Quantum bond vibrations in a C₂₈H₁₆⁺ skeleton with seven six-membered rings

In a Su–Schrieffer–Heeger model without Coulomb terms, 27 π electrons in all, each of spin ½, move on 28 carbon atoms, bonded along 1–2–3–4–5–6–7–8–9–10–1, 3–8, 4–20–21–22–23–24–19–20, 5–17–18–19, 6–14–15–16–17, 7–11–12–13–14, 15–28–27–26–25–16. The one-electron matrix h has −t on each of the 34 bonds, and each t is the coordinate of its own untruncated oscillator, with the potential (t − 1)²/κ and the quantum ω. In units of an unstrained bond's hopping, κ = 0.6 and ω = 0.1. Enclose the ground energy E, counted from the free oscillators' zero-point energy.

Bounds are rounded outwards (lower ones down, upper ones up), and both terms of a bond's energy are rounded so as to lower it. The tables' gaps come from the printed numbers.

At t = 1, det(x + h) = (x − 1)²(x + 1)²(x² − 2)(x²² − 30x²⁰ + 384x¹⁸ − 2753x¹⁶ + 12200x¹⁴ − 34803x¹² + 64567x¹⁰ − 76951x⁸ + 56875x⁶ − 24398x⁴ + 5377x² − 450). The occupied Hückel levels are −2.661, −2.266, −2.217, −1.893, −1.729, −1.479, −1.414, −1.255, −1.140, −1.000, −1.000, −0.763, −0.671, −0.447, the last singly, which before rounding give −39.425. A Lewis structure that doubles 1–10, 2–3, 4–5, 6–14, 7–11, 8–9, 12–13, 15–28, 16–25, 17–18, 19–24, 20–21, 22–23, at t = 1.6, gives E ≤ −13·2.6 = −33.8.

At any geometry the electrons' energy is at least −tr|X| − μ, with X = h − μ, and tr|X| ≤ tr(A + XA⁻¹X)/2 for every matrix A > 0. That is quadratic in the t's, so H lies above a set of softened harmonic oscillators. For μ = 0 and a diagonal A, each atom adds −A/2. A bond gains −ct², with c the mean of 1/A on its two atoms, and its ground energy is −c/(1 − κc) + (ω/2)(√(1 − κc) − 1).
A = 2.2, as in McClelland's bound, gives E ≥ −28·1.1 − 34(0.625 + 0.0074) = −52.3016. Better, take A = 2 on the 16 atoms with two bonds and 2.4 on the twelve atoms with three bonds:
eleven bonds of type 2–2: c = 1/2, 1 − κc = 7/10, energy −0.7143 − 0.0082
ten bonds of type 2–3: c = 11/24, 1 − κc = 29/40, energy −0.6322 − 0.0075
13 bonds of type 3–3: c = 5/12, 1 − κc = 3/4, energy −0.5556 − 0.0067
So E ≥ −(16·2 + 12·2.4)/2 − 11·0.7225 − 10·0.6397 − 13·0.5623 = −52.0544.

From above, relaxing the bonds to t = 1 + κp, with p the bond order, moves the levels to −3.51, −3.03, −2.98, −2.61, −2.36, −1.99, −1.90, −1.71, −1.56, −1.39, −1.33, −1.07, −0.95, −0.62, at an elastic cost of 6.989. From the unrounded levels, that determinant gives E ≤ −46.404, and mixing in states with one phonon and one electron–hole pair gives E ≤ −46.508 (40 ms). The tables give upper minus lower bound relative to the upper bound's gain over Hückel, here 7.083. The choice A = |X|, with μ at the Fermi level, makes the inequality exact at one geometry, but here μ lies on the half-filled level, so |X| is singular. The first two rows are worked above, and the last bound is a separate certificate with a full matrix A.
A | E ≥ | gap
a number | −52.3016 | 82%
by number of bonds | −52.0544 | 78%
optimized (40 ms) | −47.018 | 7.2%

The optimized A leaves frequencies of 0.53 to 0.85 times ω. Against the determinant it loses 0.614, 23% of that in the potential's minimum and 77% in zero-point energy, while the phonon admixture gains 0.104. Uncertified:
bonds | relaxed t | mean t in the lower bound
1–2, 25–26, 27–28 | 1.43 | 1.42
1–10, 17–18, 26–27 | 1.36 | 1.37
2–3, 4–5 | 1.33 | 1.34
3–4 | 1.30 | 1.28
3–8 | 1.32 | 1.32
4–20 | 1.27 | 1.28
5–6 | 1.29 | 1.29
5–17 | 1.32 | 1.31
6–7, 15–16, 18–19, 19–24 | 1.33 | 1.33
6–14 | 1.33 | 1.32
7–8 | 1.25 | 1.25
7–11 | 1.37 | 1.36
8–9 | 1.36 | 1.36
9–10 | 1.42 | 1.41
11–12 | 1.38 | 1.39
12–13 | 1.41 | 1.40
13–14 | 1.35 | 1.36
14–15, 16–17 | 1.26 | 1.25
15–28, 16–25 | 1.35 | 1.35
19–20 | 1.31 | 1.31
20–21 | 1.36 | 1.35
21–22 | 1.40 | 1.41
22–23 | 1.38 | 1.36
23–24 | 1.41 | 1.42

one change | range of relaxed t | E ≥, optimized A | E ≤ | gap
ω = 0.03 | as above | −46.659 | −46.437 | 3.2%
ω = 0.3 | as above | −47.856 | −46.676 | 16%
ω = 0.5 | as above | −48.597 | −46.815 | 24%
ω = 1 | as above | −50.288 | −47.084 | 42%
κ = 0.1 | 1.04 to 1.07 | −40.745 | −40.609 | 11%
κ = 0.2 | 1.09 to 1.14 | −42.015 | −41.791 | 9.5%
κ = 0.3 | 1.13 to 1.21 | −43.275 | −42.972 | 8.5%
κ = 1.2 | 1.47 to 1.89 | −54.444 | −53.566 | 6.2%
κ = 1.5 | 1.57 to 2.12 | −58.153 | −57.093 | 6.0%